Closed walks for free fermions on a graph of ten sites and 15 bonds

Each site has one fermion mode, and the number of particles is free. Enclose the lowest eigenvalue E₀ of
  (a) H = (−2c₁†c₂ − c₂†c₃ − c₂†c₄ − c₂†c₅ − c₂†c₆ − c₃†c₅ − 3c₃†c₇ − 3c₃†c₈ − c₄†c₆ − 3c₄†c₈ − 3c₄†c₉ − 3c₅†c₉ − 3c₅†c₁₀ − 3c₆†c₇ − 3c₆†c₁₀ + h.c.)
  (b) H = (−2c₁†c₂ − c₂†c₃ − c₂†c₄ − c₂†c₅ − c₂†c₆ − 2c₃†c₅ − 2c₃†c₇ − 2c₃†c₈ − 2c₄†c₆ − 2c₄†c₈ − 2c₄†c₉ − 2c₅†c₉ − 2c₅†c₁₀ − 2c₆†c₇ − 2c₆†c₁₀ + h.c.) + c₁†c₁ + 2c₂†c₂ + 2c₇†c₇ + 2c₈†c₈ + 2c₉†c₉ + 2c₁₀†c₁₀
  (c) H = (−2c₁†c₂ − c₂†c₃ − c₂†c₄ − c₂†c₅ − c₂†c₆ − c₃†c₅ − 2c₃†c₇ − 2c₃†c₈ − c₄†c₆ − 2c₄†c₈ − 2c₄†c₉ − 2c₅†c₉ − 2c₅†c₁₀ − 2c₆†c₇ − 2c₆†c₁₀ + h.c.) + c₁†c₁ + c₂†c₂ − c₃†c₃ − c₄†c₄ − c₅†c₅ − c₆†c₆ + c₇†c₇ + c₈†c₈ + c₉†c₉ + c₁₀†c₁₀

Bounds, including intermediate ones, are rounded outwards (lower ones down, upper ones up). Percentages come from the rounded numbers as printed.

(a) Let T be the one-particle matrix. Filling its negative levels gives E₀ = (tr T − S)/2, with S = tr |T|. S is bounded through the traces of powers of T, which are sums over closed walks. Here tr T = 0. Applied to each site's unit vector, T, T² and T³ give
  site 1: (0, −2, 0, 0, 0, 0, 0, 0, 0, 0), (4, 0, 2, 2, 2, 2, 0, 0, 0, 0), (0, −16, −2, −2, −2, −2, −12, −12, −12, −12)
  site 2: (−2, 0, −1, −1, −1, −1, 0, 0, 0, 0), (0, 8, 1, 1, 1, 1, 6, 6, 6, 6), (−16, −4, −45, −45, −45, −45, −6, −6, −6, −6)
  site 3 (and 4, 5, 6, in another order): (0, −1, 0, 0, −1, 0, −3, −3, 0, 0), (2, 1, 20, 10, 1, 10, 0, 0, 3, 3), (−2, −45, −2, −20, −39, −20, −90, −90, −33, −33)
  site 7 (and 8, 9, 10): (0, 0, −3, 0, 0, −3, 0, 0, 0, 0), (0, 6, 0, 3, 3, 0, 18, 9, 0, 9), (−12, −6, −90, −33, −33, −90, 0, −9, −18, −9)
Their squared norms add up to tr T² = 4 + 8 + 4·20 + 4·18 = 164, tr T⁴ = 32 + 212 + 4·624 + 4·540 = 4900 and tr T⁶ = 848 + 8516 + 4·22732 + 4·19044 = 176468. By Hölder's inequality, √((tr T²)³/tr T⁴) ≤ S ≤ √(n tr T²) for n sites. That is √(164³/4900) ≤ S ≤ √(10·164), or 30.0032 ≤ S ≤ 40.4970.

By the rows' sums of absolute values, every level has a size x between 0 and 8. Sum over the levels a polynomial that is nonnegative there, and whose only odd power is x:
  (2x − 7)²(8 − x)(x + 15) = −4x⁴ + 627x² − 3703x + 5880, so S ≤ (−4·4900 + 627·164 + 5880·10)/3703 ≤ 38.3549
  (x² − 9x + 16)²(x² + 18x + 97) = x⁶ − 114x⁴ + 6033x² − 23328x + 24832, so S ≤ (176468 − 114·4900 + 6033·164 + 24832·10)/23328 ≤ 36.6770
Finally, E₀ = −S/2.

Hence −18.3385 ≤ E₀ ≤ −15.0016, a gap of 22% of the upper bound's depth below the spectrum's mean (at 0). Numerically (uncertified) E₀ ≈ −17.3101, so the upper bound has 69% of the slack.

(b) Here tr T = 11. Applied to each site's unit vector, T, T² and T³ give
  site 1: (1, −2, 0, 0, 0, 0, 0, 0, 0, 0), (5, −6, 2, 2, 2, 2, 0, 0, 0, 0), (17, −30, 2, 2, 2, 2, −8, −8, −8, −8)
  site 2: (−2, 2, −1, −1, −1, −1, 0, 0, 0, 0), (−6, 12, 0, 0, 0, 0, 4, 4, 4, 4), (−30, 36, −28, −28, −28, −28, 8, 8, 8, 8)
  site 3 (and 4, 5, 6): (0, −1, 0, 0, −2, 0, −2, −2, 0, 0), (2, 0, 13, 5, 1, 5, −4, −4, 4, 4), (2, −28, 14, −10, −42, −10, −44, −44, −4, −4)
  site 7 (and 8, 9, 10): (0, 0, −2, 0, 0, −2, 2, 0, 0, 0), (0, 4, −4, 4, 4, −4, 12, 4, 0, 4), (−8, 8, −44, −4, −4, −44, 40, 8, −16, 8)
So tr T² = 5 + 12 + 4·13 + 4·12 = 117, tr T⁴ = 77 + 244 + 4·288 + 4·256 = 2497 and tr T⁶ = 1461 + 5588 + 4·6852 + 4·6016 = 58521. By Hölder's inequality, √(117³/2497) ≤ S ≤ √(10·117), or 25.3261 ≤ S ≤ 34.2053.

Now x ≤ 8:
  (x − 3)²(8 − x)(x + 14) = −x⁴ + 139x² − 726x + 1008, so S ≤ (−2497 + 139·117 + 1008·10)/726 ≤ 32.8458
  (x² − 6x + 6)²(x² + 12x + 42) = x⁶ − 54x⁴ + 1188x² − 2592x + 1512, so S ≤ (58521 − 54·2497 + 1188·117 + 1512·10)/2592 ≤ 30.0151
Finally, E₀ = (11 − S)/2.

Hence −9.5076 ≤ E₀ ≤ −7.1630, a gap of 19% of the upper bound's depth below the spectrum's mean (at 11/2). Numerically E₀ ≈ −8.9913, so the upper bound has 78% of the slack.

(c) Here tr T = 2. Applied to each site's unit vector, T, T² and T³ give
  site 1: (1, −2, 0, 0, 0, 0, 0, 0, 0, 0), (5, −4, 2, 2, 2, 2, 0, 0, 0, 0), (13, −22, 0, 0, 0, 0, −8, −8, −8, −8)
  site 2: (−2, 1, −1, −1, −1, −1, 0, 0, 0, 0), (−4, 9, 1, 1, 1, 1, 4, 4, 4, 4), (−22, 13, −27, −27, −27, −27, 0, 0, 0, 0)
  site 3 (and 4, 5, 6): (0, −1, −1, 0, −1, 0, −2, −2, 0, 0), (2, 1, 11, 5, 3, 5, 0, 0, 2, 2), (0, −27, −15, −15, −23, −15, −32, −32, −14, −14)
  site 7 (and 8, 9, 10): (0, 0, −2, 0, 0, −2, 1, 0, 0, 0), (0, 4, 0, 2, 2, 0, 9, 4, 0, 4), (−8, 0, −32, −14, −14, −32, 9, 0, −8, 0)
So tr T² = 5 + 9 + 4·11 + 4·9 = 94, tr T⁴ = 57 + 165 + 4·193 + 4·137 = 1542 and tr T⁶ = 909 + 3569 + 4·4373 + 4·2649 = 32566. By Hölder's inequality, √(94³/1542) ≤ S ≤ √(10·94), or 23.2086 ≤ S ≤ 30.6595.

Now x ≤ 7:
  (x − 3)²(7 − x)(x + 13) = −x⁴ + 118x² − 600x + 819, so S ≤ (−1542 + 118·94 + 819·10)/600 = 887/30 ≤ 29.5667
  (x² − 7x + 10)²(x² + 14x + 59) = x⁶ − 68x⁴ + 2211x² − 6860x + 5900, so S ≤ (32566 − 68·1542 + 2211·94 + 5900·10)/6860 = 6948/245 ≤ 28.3592
Finally, E₀ = (2 − S)/2.

Hence −13.1796 ≤ E₀ ≤ −10.6043, a gap of 22% of the upper bound's depth below the spectrum's mean (at 1). Numerically E₀ ≈ −12.8199, so the upper bound has 86% of the slack.